An electron in a layer with an electric field and Robin walls: local-energy bounds

In effective atomic units, H = −½ d²/dz² + 0.02z acts in the 1D continuum region 0 < z < 6, with ∂ψ/∂z = 0.25ψ at z = 0 and ∂ψ/∂z = −0.25ψ at z = 6. The electric force is 0.02, towards the left wall. Bound E, the lowest level, from both sides.

Bounds, including intermediate ones, are rounded outwards (lower ones down, upper ones up). Gaps and shortfalls come from the printed numbers.

Since 0.02z ≥ 0, and the lowest level without it is at least 0.03305, E ≥ 0.03305.

Put z = 6x and write ψ = f(x). On 0 < x < 1,
  Hf = [−25f″ + 216x f]/1800.
The boundary conditions are f′(0) = (3/2)f(0) and f′(1) = −(3/2)f(1). If f > 0 inside, E lies between the extremes of the local energy e = Hf/f (Barta).

Degree 2 allows:
  f = 2 + 3x − 3x²,
  f′ = 3 − 6x,
  f″ = −6,
  e = (25 + 72x + 108x² − 108x³)/(600 + 900x − 900x²).
Expand both polynomials in x^j(1 − x)^(3 − j):
j | numerator | denominator | ratio
0 | 25 | 600 | 0.042
1 | 147 | 2700 | 0.054
2 | 327 | 2700 | 0.121
3 | 97 | 600 | 0.162
The denominators are positive, so f has no other zero and e is a weighted mean of the ratios. Rows 0 and 3, rounded outwards, prove 0.041 ≤ E ≤ 0.162.

Degree 6 does better:
  f = 14 + 21x − 45x² + 39x⁴ − 27x⁵ + 6x⁶,
  f′ = 21 − 90x + 156x³ − 135x⁴ + 36x⁵,
  f″ = −90 + 468x² − 540x³ + 180x⁴,
  e = (125 + 168x − 398x² + 210x³ − 250x⁴ + 468x⁵ − 324x⁶ + 72x⁷)/(1400 + 2100x − 4500x² + 3900x⁴ − 2700x⁵ + 600x⁶).
Expand both polynomials in x^j(1 − x)^(7 − j):
j | numerator | denominator | ratio
0 | 125 | 1400 | 0.08929
1 | 1043 | 11900 | 0.08765
2 | 3235 | 37500 | 0.08627
3 | 5115 | 58000 | 0.08819
4 | 4345 | 49900 | 0.08707
5 | 2143 | 24900 | 0.08606
6 | 595 | 6800 | 0.08750
7 | 71 | 800 | 0.08875
Rows 5 and 0 prove 0.08606 ≤ E ≤ 0.08929. Subdivision sharpens that to 0.08705 ≤ E ≤ 0.08929, with e least near x = 0.69.

The next level is Δ ≈ 0.185 higher. Polynomials fitted to flatten e about a numerical solution's energy, checked exactly, give:
degree | lower | upper | gap/Δ | seconds
4 | 0.082 | 0.096 | 0.076 | 0.007
6 | 0.08746 | 0.08760 | 7.6e-4 | 0.008
8 | 0.087520 | 0.087537 | 9.2e-5 | 0.01
10 | 0.08752859 | 0.08752888 | 1.6e-6 | 0.02
13 | 0.08752873334 | 0.08752873373 | 2.1e-9 | 0.02

At E ≈ 0.08753 the eigenfunction's series begins 1 + 1.5x − 3.15x² − 0.136x³ + 2.73x⁴ − 1.32x⁵, and f/14 begins 1 + 1.5x − 3.21x² + 2.79x⁴ − 1.93x⁵. The printed f of degree 6 has ⟨z⟩ ≈ 2.456, against 2.460 for the eigenfunction (both uncertified). Its bounds are 0.012 Δ apart, while its mean energy is only 2.9e-6 Δ above E (from unrounded values). The comparison bound falls short of the best upper bound by 0.29 Δ (potential's minimum).

The lowest level of H + gz is concave in g, with slope ⟨z⟩. Local-energy bounds put it above 0.089976 at g = 0.001, above 0.085056 at g = −0.001 and below 0.087529 at g = 0. The two chords give 2.447 ≤ ⟨z⟩ ≤ 2.473.